A donor in a flat parabolic wire and a perpendicular magnetic field

The confinement has ω_x = 1, and B = 4 lies along z. In effective atomic units and without spin, H = ½(p + A)² + ½x² − 1/r, with A = (0, 4x). Enclose E, the second level with even parity under (x, y) → (−x, −y), in the 2D continuum.

Bounds, including intermediate ones, are rounded outwards (lower ones down, upper ones up), and each ε up to which W ≥ 0 is proved is rounded down. Gaps and percentages come from the printed numbers.

Expanded, H = H₀ − 1/r with H₀ = ½p² + 8.5x² + 4x p_y. Its normal modes have Ω⁴ − 17Ω² = 0, or Ω = 0 and 4.123. So its spectrum in the sector starts at E₀ ≈ 2.062.

Giving 0.027p² to the attraction puts its level n = 3/2 at −(2/9)/0.054. Then H₀ − 0.027p² has Ω⁴ − 16.082Ω² = 0, or Ω = 0 and 4.0102, so it's at least 2.0051. Together, E ≥ −2.1102.

To prove E ≥ ε, show that H − ε has at most one negative eigenvalue. For a share t of the kinetic energy, write H − ε = [t(p² + λ²)/2 − 1/r] + W. The bracket is diagonal in the Sturmians, which are Coulomb functions with the common exponent λ and ⟨1/r⟩ = 1. Its entries are tλn − 1, with n = radial nodes + |m| + ½, so only the first few are negative. If W ≥ 0, then W ≥ WP(PWP)⁻¹PW for any projector P (Aronszajn), and with P on a few Sturmians that leaves a finite matrix. For one function φ, with w = ⟨s, Wφ⟩ on each Sturmian s, the determinant changes sign, so that one negative eigenvalue is lifted, if ⟨φ, Wφ⟩ + Σw²/(tλn − 1) < 0. Sturmians left out of a table have w = 0.

Take t = 0.047, λ = 10 and ε = −0.4. Then H₀ − 0.0235p² has Ω⁴ − 16.201Ω² = 0, or Ω = 0 and 4.025, so it's at least 2.0125. That is at least ε + tλ²/2 = 1.95, so W ≥ 0. For the single Sturmian φ with n, m = 3/2, 0,
  Wφ = [14.295/r − 49.6 + 8.5x² + 4x p_y]φ.
The table has each operator's element between s and φ at λ = 1. By scaling, w is their sum with the weights −49.6/10 = −4.96, 8.5/10³ = 0.0085 and 4/10 = 0.4, plus 14.295 for s = φ.
s (n, m) | overlap | x² | x p_y | w | tλn − 1 | w²/(tλn − 1)
1/2, 0 | −1/2 | −9/8 | 0 | 2.470 | −0.765 | −7.975
3/2, 0 | 3/2 | 39/8 | 0 | 6.896 | −0.295 | −161.2
5/2, 0 | −1 | −63/8 | 0 | 4.893 | 0.175 | 136.8
5/2, 2 | 0 | −25√6/16 | −√6/4 | −0.2775 | 0.175 | 0.4400
5/2, −2 | 0 | −25√6/16 | √6/4 | 0.2124 | 0.175 | 0.2578
7/2, 0 | 0 | 45/8 | 0 | 0.04781 | 0.645 | 0.0035
7/2, 2 | 0 | 11√30/16 | √30/8 | 0.3059 | 0.645 | 0.1451
7/2, −2 | 0 | 11√30/16 | −√30/8 | −0.2419 | 0.645 | 0.09072
9/2, 0 | 0 | −3/2 | 0 | −0.01275 | 1.115 | 1.5e-4
9/2, 2 | 0 | −3√10/8 | 0 | −0.01008 | 1.115 | 9.1e-5
9/2, −2 | 0 | −3√10/8 | 0 | −0.01008 | 1.115 | 9.1e-5
The last column and ⟨φ, Wφ⟩ = 6.896 add up to −25 < 0. That lifts one of the two negative eigenvalues, so E ≥ −0.4.

Now P takes all Sturmians with n ≤ N. The upper bound is Rayleigh–Ritz's in the same shells, with its own λ, and both are checked in interval arithmetic.
N | functions | λ | t | lower | upper | gap/binding | seconds, given λ
3/2 | 2 | 8 | 0.051 | 0.37 | 8.4 | 10 | 0.03
5/2 | 5 | 6 | 0.054 | 1.03 | 2.8 | 2.3 | 0.02
9/2 | 13 | 6 | 0.0444 | 1.206 | 1.78 | 0.74 | 0.04
13/2 | 25 | 6 | 0.043 | 1.242 | 1.45 | 0.27 | 0.03
19/2 | 50 | 6 | 0.0421 | 1.259 | 1.317 | 0.075 | 0.05
27/2 | 98 | 6 | 0.0413 | 1.275 | 1.2888 | 0.018 | 0.1
39/2 | 200 | 6 | 0.0407 | 1.28552 | 1.286525 | 0.0013 | 0.3
55/2 | 392 | 8 | 0.023 | 1.2864699 | 1.28647869 | 1.1e-5 | 0.5
73/2 | 685 | 8 | 0.023 | 1.286478508 | 1.286478528 | 2.6e-8 | 1
With E₀ ≈ 2.0615528128, the binding energy obeys 0.775074284 ≤ E₀ − E ≤ 0.775074305, and relative gaps use its lower end. The earlier lower bounds fall short of the best upper one by 438% (shared kinetic energy) and 218% (one-function projection). For a host like InP (mass 0.08, permittivity 12.5) the energy unit is 13.9 meV, so this level lies about 10.8 meV below E₀ at 38.5 T.

Keeping only the lowest angular momenta, at N = 39/2 and the same λ, with t searched afresh:
max abs(m) | its weight in ψ at N = 73/2 (uncertified) | lower | upper
0 | 0.2907 | none found | 6.346
2 | 0.6099 | 1.204 | 1.84
4 | 0.0825 | 1.252 | 1.43
6 | 0.0134 | 1.267 | 1.330
8 | 0.0027 | 1.2789 | 1.301

At N = 39/2 and λ = 6, a small t leaves more Sturmians with tλn < 1, and a large t makes W ≥ 0 fail sooner:
t | 1/(tλ) | W ≥ 0 is proved up to ε = | lower
0.004 | 41.7 | 1.9854 | none found
0.01 | 16.7 | 1.8712 | 0.71
0.02 | 8.33 | 1.6808 | 1.2824
0.0407 | 4.10 | 1.2865 | 1.28552
0.047 | 3.55 | 1.1665 | 1.166

The best Ritz function's moments (uncertified) are ⟨1/r⟩ ≈ 0.954, ⟨x²⟩ ≈ 0.382, ⟨y²⟩ ≈ 1.16 and ⟨L_z⟩ ≈ −0.835.

Other levels, bounded the same way:
sector | level | lower | upper | level − E ≥ | ≤
odd m | 1 | 0.85643 | 0.85644 | −0.43005 | −0.43003
even m | 1 | −1.40608 | −1.40599 | −2.69256 | −2.69246

Varying a factor on the confining frequencies:
factor | E₀ | binding at least | at most
0.3 | 2.006 | 0.93903 | 0.93912
0.7 | 2.030 | 0.85324 | 0.85325
1 | 2.062 | 0.77507 | 0.77508
1.4 | 2.119 | 0.67676 | 0.67681